Bounds on the spin states of two spin-1 ions joined by two ligands at 80°

The cluster has eight orbitals and 12 electrons, with model parameters in eV:
- ions A and B: orbitals d₁ and d₂ at ε = −4.8; U = 4, J = 0.6
- ligands L and M: orbitals x and y at ε = −6; U = 3, J = 0.6
Each atom has Σ εᵢnᵢ + U Σ nᵢ↑nᵢ↓, plus Kanamori's (U − 5J/2)nᵢnⱼ − 2J Sᵢ·Sⱼ + J(c†ᵢ↑c†ᵢ↓cⱼ↓cⱼ↑ + h.c.) for each pair of its orbitals. The hopping −t Σσ (c†ᵢσ cⱼσ + h.c.) has t = 0.39 for A(d₁)–L(x) and A(d₁)–M(x); t = −0.39 for B(d₁)–L(x) and B(d₁)–M(x); t = 0.46 for A(d₁)–L(y), B(d₁)–L(y), A(d₁)–M(y) and B(d₁)–M(y).

E(S) is this finite model's lowest energy with total spin S, measured from −38.8 eV, the rounded minimum without hopping. Which spin is lowest, and how much of the Hilbert space does a proof need?

Bounds are rounded outwards (lower ones down, upper ones up, after a tiny safety margin that can shift even round values). Differences and percentages come from the printed numbers.

Write n(s) for an atom with n electrons and spin s. The atomic multiplets used below are
- A and B: 1(1/2) at −4.8; 2(1) at −7.4; 2(0) at −6.2; 3(1/2) at −5.4
- L and M: 2(1) at −10.8; 2(0) at −9.6 and −8.4; 3(1/2) at −12; 4(0) at −12

Sort the states of spin S into classes by the multiplet on each atom, merging classes that differ by a symmetry of the bond pattern. If a state's parts have lengths xₖ, then ⟨H⟩ ≥ Σ fₖxₖ² − 2Σ τₖₗxₖxₗ, where fₖ is class k's atomic energy and τₖₗ, for l < k, is the norm of the hopping between two classes. So this comparison matrix's lowest eigenvalue bounds E(S) from below. H also conserves the parity of the electron count in each of {A(d₁), L(x), L(y), M(x), M(y), B(d₁)}, A(d₂) and B(d₂), so each parity sector can have its own matrix, and E(S) is at least the least of their bounds. Numerically a lowest state lies in (even, odd, odd) for S = 0, 1 and 2. There the matrix has nine classes for S = 0, nine classes for S = 1 and four classes for S = 2.

class | A L M B | f | τ to earlier rows, S = 0 | τ to earlier rows, S = 1 | τ to earlier rows, S = 2 | x² at the bound, S = 0 | true weight
1 | 2(1) 4(0) 4(0) 2(1) | 0 | – | – | – | 0.726 | 0.782
2 | 2(1) 4(0) 4(0) 2(0) | 1.2 | no such state | – | no such state | – | –
3 | 3(1/2) 4(0) 3(1/2) 2(1) | 2 | 1.21 to 1 | 1.21 to 1, 0.853 to 2 | 1.21 to 1 | 0.240 | 0.208
4 | 2(0) 4(0) 4(0) 2(0) | 2.4 | – | no such state | no such state | 0.0007 | <10⁻⁵
5 | 3(1/2) 4(0) 3(1/2) 2(0) | 3.2 | 1.21 to 4 | 0.853 to 2 | no such state | 0.004 | 0.00006
6 | 3(1/2) 3(1/2) 3(1/2) 3(1/2) | 4 | 0.868 to 3, 0.868 to 5 | 0.892 to 3, 0.745 to 5 | 0.920 to 3 | 0.011 | 0.007
7 | 3(1/2) 4(0) 4(0) 1(1/2) | 4.6 | 1.04 to 3, 0.603 to 5 | 1.04 to 3, 0.603 to 5 | no such state | 0.011 | 0.0003
8 | 3(1/2) 4(0) 2(1) 3(1/2) | 5.2 | 0.426 to 3, 0.739 to 5 | 0.739 to 3, 0.603 to 5 | 0.853 to 3 | 0.002 | 0.001
9 | 3(1/2) 4(0) 2(0) 3(1/2) | 6.4 | 0.739 to 3, 0.426 to 5 | 0.739 to 3, 0.426 to 5 | no such state | 0.003 | 0.002
10 | 3(1/2) 4(0) 2(0) 3(1/2) | 7.6 | 0.739 to 3, 0.426 to 5 | 0.739 to 3, 0.426 to 5 | no such state | 0.002 | 0.00006

With their entries unrounded, the matrices' lowest eigenvalues are at least −0.69370, −0.84446 and −0.62722. Next, keep all states below a cut in f. Alone they give an upper bound. Keeping their coupling to the rest, whose own block is replaced by floors from its comparison matrix, gives a lower bound. For S = 0 the cuts keep 1, 21, 122 and 230 of 336 states. The last row is a verified diagonalization, and the others took 0.9 s in all.

method | E(0) | E(1) | E(2)
classes by charge alone | ≥ −1.28264 | ≥ −1.03410 | ≥ −0.66525
classes by multiplet | ≥ −0.77069 | ≥ −1.04385 | ≥ −0.66525
classes by multiplet and parity | ≥ −0.69370 | ≥ −0.84446 | ≥ −0.62722
cut at 1 eV | [−0.694, 0.001] | [−0.845, 0.001] | [−0.628, 0.001]
cut at 3 eV | [−0.694, −0.566] | [−0.63115, −0.56678] | [−0.62044, −0.56678]
cut at 6 eV | [−0.62078, −0.60460] | [−0.62067, −0.60999] | [−0.62044, −0.62043]
cut at 10 eV | [−0.62078, −0.62077] | [−0.62067, −0.62066] | [−0.62044, −0.62043]
all states | [−0.620775, −0.620774] | [−0.620663, −0.620662] | [−0.620438, −0.620437]

For S = 0 the multiplet bound in the sector shown misses the last row's upper end by 0.072926 eV, or 12% of |E(0)|, which measures the gain from hopping. Making the true state's couplings between classes all negative changes nothing, so the slack comes from its parts not attaining the norms and floors. Finer classes needn't help: for S = 1, splitting the charge classes by multiplet lowers the bound. The ground state is a singlet, and the triplet is 0.111 to 0.113 meV higher. Given its upper bound, the rows down to the cut at 6 eV already exclude the other spins shown. Comparing the bounds by multiplet and parity with each other would wrongly favour S = 1. Successive intervals from S = 0 are in the ratio 1 : 2.01, where a Heisenberg coupling gives 1 : 2 and pure double exchange gives equal ones.

With every hopping scaled, the bound by multiplet and parity and a numerical eigenvector give these brackets.

factor | E(0) | E(1) | E(2) | width/|E(0)|
0.25 | [−0.04531, −0.04488] | [−0.0463, −0.0448] | [−0.04495, −0.04488] | 0.96%
0.5 | [−0.1795, −0.1733] | [−0.194, −0.173] | [−0.17406, −0.17336] | 3.6%
1.5 | [−1.484, −1.228] | [−1.862, −1.227] | [−1.246, −1.225] | 21%
2 | [−2.468, −1.926] | [−3.160, −1.923] | [−1.954, −1.917] | 28%